A wire network of eight cells at flux 1/2 per square

· 1 1 2 · ·
· 3 1 2 4 5
6 7 7 7 8 ·

Equal digits mark the unit squares of one cell, and thin wires follow the cells' outlines. With f = 1/2 flux quanta per square, bound the lowest eigenvalue λ of (−i d/ds − a)², where a is the vector potential along a wire and junctions are Kirchhoff. In a superconductor, λ sets the Little–Parks shift of Tc.

Bounds are rounded outwards (lower ones down, upper ones up). Percentages come from the printed bounds.

From the picture's lower left corner, the junctions are at A(3, 3), B(1, 2), C(4, 2), D(5, 2), E(1, 1), F(2, 1), G(3, 1), H(4, 1), I(5, 1), J(1, 0), K(4, 0). A ring of length P whose flux is δ from an integer costs at least (2πδ/P)². Share out each wire's kinetic energy among rings:

cells enclosed | wires | P | flux | level | share | share×level ≥
1 | AB AG BF FG | 8 | 3/2 | π²/64 | 1/2 | 0.077
3 | BE BF EF | 4 | 1/2 | π²/16 | 1/4 | 0.154
4 | CD CH DI HI | 4 | 1/2 | π²/16 | 1/4 | 0.154
5 | DI DI′ | 4 | 1/2 | π²/16 | 1/4 | 0.154
6 | EJ EJ′ | 4 | 1/2 | π²/16 | 1/4 | 0.154
7 | EF EJ FG GH HK JK | 8 | 3/2 | π²/64 | 1/2 | 0.077
8 | HI HK IK | 4 | 1/2 | π²/16 | 1/4 | 0.154
2, 4 | AC AG CD DI GH HI | 8 | 3/2 | π²/64 | 1/2 | 0.077
1, 2, 3, 7 | AB AC BE CH EJ HK JK | 12 | 9/2 | π²/144 | 1/4 | 0.017
1, 2, 3, 4, 5, 6, 7, 8 | AB AC BE CD DI′ EJ′ IK JK | 18 | 13/2 | π²/324 | 1/4 | 0.007

No wire's shares may exceed 1 in all, and each wire collects share×level from every ring through it. The phase θ is for later.

wire | cells beside it | ℓ | θ = 2πf∫x dy | share used | cost per probability
AB | 1 | 3 | −π | 1 | 0.077 + 0.017 + 0.007 = 0.101
AC | 2 | 2 | −4π | 1 | 0.077 + 0.017 + 0.007 = 0.101
AG | 1, 2 | 2 | −6π | 1 | 0.077 + 0.077 = 0.154
BE | 3 | 1 | −π | 3/4 | 0.154 + 0.017 + 0.007 = 0.178
BF | 1, 3 | 2 | −2π | 3/4 | 0.077 + 0.154 = 0.231
CD | 4 | 1 | 0 | 1 | 0.154 + 0.077 + 0.007 = 0.238
CH | 2, 4 | 1 | −4π | 1/2 | 0.154 + 0.017 = 0.171
DI | 4, 5 | 1 | −5π | 1 | 0.154 + 0.154 + 0.077 = 0.385
DI′ | 5 | 3 | −6π | 1/2 | 0.154 + 0.007 = 0.161
EF | 3, 7 | 1 | 0 | 3/4 | 0.154 + 0.077 = 0.231
EJ | 6, 7 | 1 | −π | 1 | 0.154 + 0.077 + 0.017 = 0.248
EJ′ | 6 | 3 | 0 | 1/2 | 0.154 + 0.007 = 0.161
FG | 1, 7 | 1 | 0 | 1 | 0.077 + 0.077 = 0.154
GH | 2, 7 | 1 | 0 | 1 | 0.077 + 0.077 = 0.154
HI | 4, 8 | 1 | 0 | 1 | 0.154 + 0.154 + 0.077 = 0.385
HK | 7, 8 | 1 | −4π | 1 | 0.077 + 0.154 + 0.017 = 0.248
IK | 8 | 2 | −5π | 1/2 | 0.154 + 0.007 = 0.161
JK | 7 | 3 | 0 | 1 | 0.077 + 0.017 + 0.007 = 0.101

The cheapest wire bounds the whole, so λ ≥ 0.101, set by AB, AC and JK. From above, London's trial state has constant modulus. If its phase winds (2, 1, 0, 1, 0, 0, 2, 0) times around the cells, its loop currents 2πj obey Kirchhoff's equations, with lengths as resistances and winding − flux as the source:

8j₁ − 2j₂ − 2j₃ − j₇ = 2 − 3/2
−2j₁ + 6j₂ − j₄ − j₇ = 1 − 1
−2j₁ + 4j₃ − j₇ = −1/2
−j₂ + 4j₄ − j₅ − j₈ = 1 − 1/2
−j₄ + 4j₅ = −1/2
4j₆ − j₇ = −1/2
−j₁ − j₂ − j₃ − j₆ + 8j₇ − j₈ = 2 − 3/2
−j₄ − j₇ + 4j₈ = −1/2

Thus j ≈ (0.0546, 0.0385, −0.0885, 0.0851, −0.1037, −0.1158, 0.0368, −0.0945), and Σj×(right side) ≈ 0.2895. Times 4π², over the total length 30, this gives λ ≤ 0.3810. The windings (2, 1, 0, 0, 1, 1, 1, 1) give the next-lowest value, 0.3877.

Solving on each wire gives an exact count. The levels below k² number Σ⌊kℓ/π⌋ plus the negative pivots of the Hermitian matrix with diagonal Σ cot kℓ and off-diagonals −Σexp(iθ)/sin kℓ.

Here every kℓ is below π, so only the pivots count.

k | pivots, A to K | count
0.4421 | 1.89, 2.62, 3.97, 3.10, 4.36, 4.08, 2.32, 1.76, 3.67, 1.72, 0.0054 | 0
0.4422 | 1.89, 2.62, 3.97, 3.10, 4.35, 4.08, 2.32, 1.75, 3.67, 1.72, −0.012 | 1

The count gives 0.195452 ≤ λ ≤ 0.195541. The rings reach 52% of that upper bound, and London's exceeds it by 95%.

The three methods at this and other fields:

flux f | rings' bound, best shares | λ | London's bound | windings
1/20 | 0.0179 | 0.0332 to 0.0333 | 0.0347 | (0, 0, 0, 0, 0, 0, 0, 0)
1/10 | 0.0387 | 0.0864 to 0.0865 | 0.114 | (0, 0, 0, 0, 0, 0, 1, 0)
1/5 | 0.0630 | 0.124 to 0.125 | 0.151 | (1, 0, 0, 0, 0, 0, 1, 0)
3/10 | 0.0521 | 0.154 to 0.155 | 0.214 | (1, 1, 0, 0, 0, 0, 1, 0)
2/5 | 0.0535 | 0.197 to 0.198 | 0.362 | (1, 1, 0, 1, 0, 0, 1, 0)
1/2 | 0.106 | 0.195452 to 0.195541 | 0.381 | (2, 1, 0, 1, 0, 0, 2, 0)